Stability against breakup of charges (−1, +1, −1, +2) of masses (2, 1.5, 1.5, 1)

Four point charges move in continuous three-dimensional space, with H = Σ pᵢ²/2mᵢ + Σᵢ<ⱼ qᵢqⱼ/rᵢⱼ and ħ = 1. Particles 1 to 4 have charges −1, +1, −1, +2 and masses 2, 1.5, 1.5, 1. E is the bottom of the spectrum, at zero total momentum. Labels such as 12 name groups of particles. Is there a bound state, and by how much?

All bounds are rounded outwards (lower ones down, upper ones up). Percentages come from the printed numbers and, except the first trial function's, are rounded down.

By the HVZ theorem the continuum starts at the lowest breakup into two fragments. A trial energy proves binding only against lower bounds on those. A fragment with no attraction counts as 0, and a pair with attraction −g/r and ν = 1/mᵢ + 1/mⱼ has −g²/(2ν). Triples are bounded below by a verified local energy (Barta) or by their pairs. Upper bounds come from Gaussians or from their own breakups. Rounded outwards:
12: g = 1, ν = 7/6, energy [−0.42858, −0.42857]
14: g = 2, ν = 1.5, energy [−1.33334, −1.33333]
23: g = 1, ν = 4/3, energy −0.375
34: g = 2, ν = 5/3, energy −1.2
123: [−0.43419, −0.43089], at least 0.53% below its pair 12
124: [−1.33583, −1.33333], not shown to be below its pair 14
134: [−1.90733, −1.90434], at least 42% below its pair 14
234: [−1.20283, −1.20000], not shown to be below its pair 34

The breakups are:
fragments | their charges | energy
134 + 2 | 0, +1 | [−1.90733, −1.90434]
14 + 23 | +1, 0 | [−1.70834, −1.70833]
12 + 34 | 0, +1 | [−1.62858, −1.62857]
124 + 3 | +2, −1 | [−1.33583, −1.33333]
234 + 1 | +2, −1 | [−1.20283, −1.20000]
123 + 4 | −1, +2 | [−0.43419, −0.43089]
13 + 24 | −2, +3 | 0
The lowest is 134 + 2.

A first trial function is exp(−Σ aᵢⱼrᵢⱼ²), with a₁₂ = 0.0014, a₁₄ = 0.40, a₂₃ = 0.0011, a₃₄ = 0.23 and the rest zero. Its kinetic energy is (3/2)Σaν ≈ (3/2)(0.0014 × 7/6 + 0.40 × 1.5 + 0.0011 × 4/3 + 0.23 × 5/3) ≈ 1.480. Each ⟨1/r⟩ is √(8/(πΩ)), where Ω is the pair's resistance in a network of conductances aᵢⱼ: Ω₁₂ = 401.3, Ω₁₃ = 6.819, Ω₁₄ = 2.496, Ω₂₃ = 402.1, Ω₂₄ = 401.6, Ω₃₄ = 4.336. The potential energy is −0.07966 + 0.6111 − 2 × 1.010 − 0.07958 + 2 × 0.07963 − 2 × 0.7663 ≈ −2.941. The total, about −1.461, is 23% short of −1.90733.

Sums of such Gaussians, with every aᵢⱼ locally optimized as a random search adds terms, under a growing cap on their widths, give in ball arithmetic the upper bounds U. Margins are relative, and rounded down.
Gaussians | U | margin below −1.90733 | below −1.90434 (no proof) | seconds
1 | −1.527 | −20.0% | −19.9% | 0.07
3 | −1.817 | −4.74% | −4.59% | 0.2
8 | −1.891 | −0.857% | −0.701% | 0.7
20 | −1.90344 | −0.204% | −0.0473% | 1.3
60 | −1.90429 | −0.160% | −0.00263% | 2.6
200 | −1.90458 | −0.145% | 0.0126% | 10

The best U is 2.4×10⁻⁴ below the fragments' own upper bound, but two upper bounds prove nothing. Binding stays unproved until 134 + 2 can be shown to lie above −1.90458. A separate splitting of H into triples gives E ≥ −2.0159, so the binding energy is at most 0.112.

In the last trial state (⟨1/r⟩ is rounded so as to raise the energy, and ⟨r⟩ is uncertified):
pairs | qᵢqⱼ | ⟨1/r⟩ | ⟨r⟩ | ⟨r⟩ of the pair alone
12 | −1 | 0.11610 | 21.4 | 1.75
13 | +1 | 0.70779 | 1.84 | –
14 | −2 | 1.2156 | 1.26 | 1.13
23 | −1 | 0.11938 | 21.4 | 2.00
24 | +2 | 0.10720 | 21.4 | –
34 | −2 | 1.0323 | 1.49 | 1.25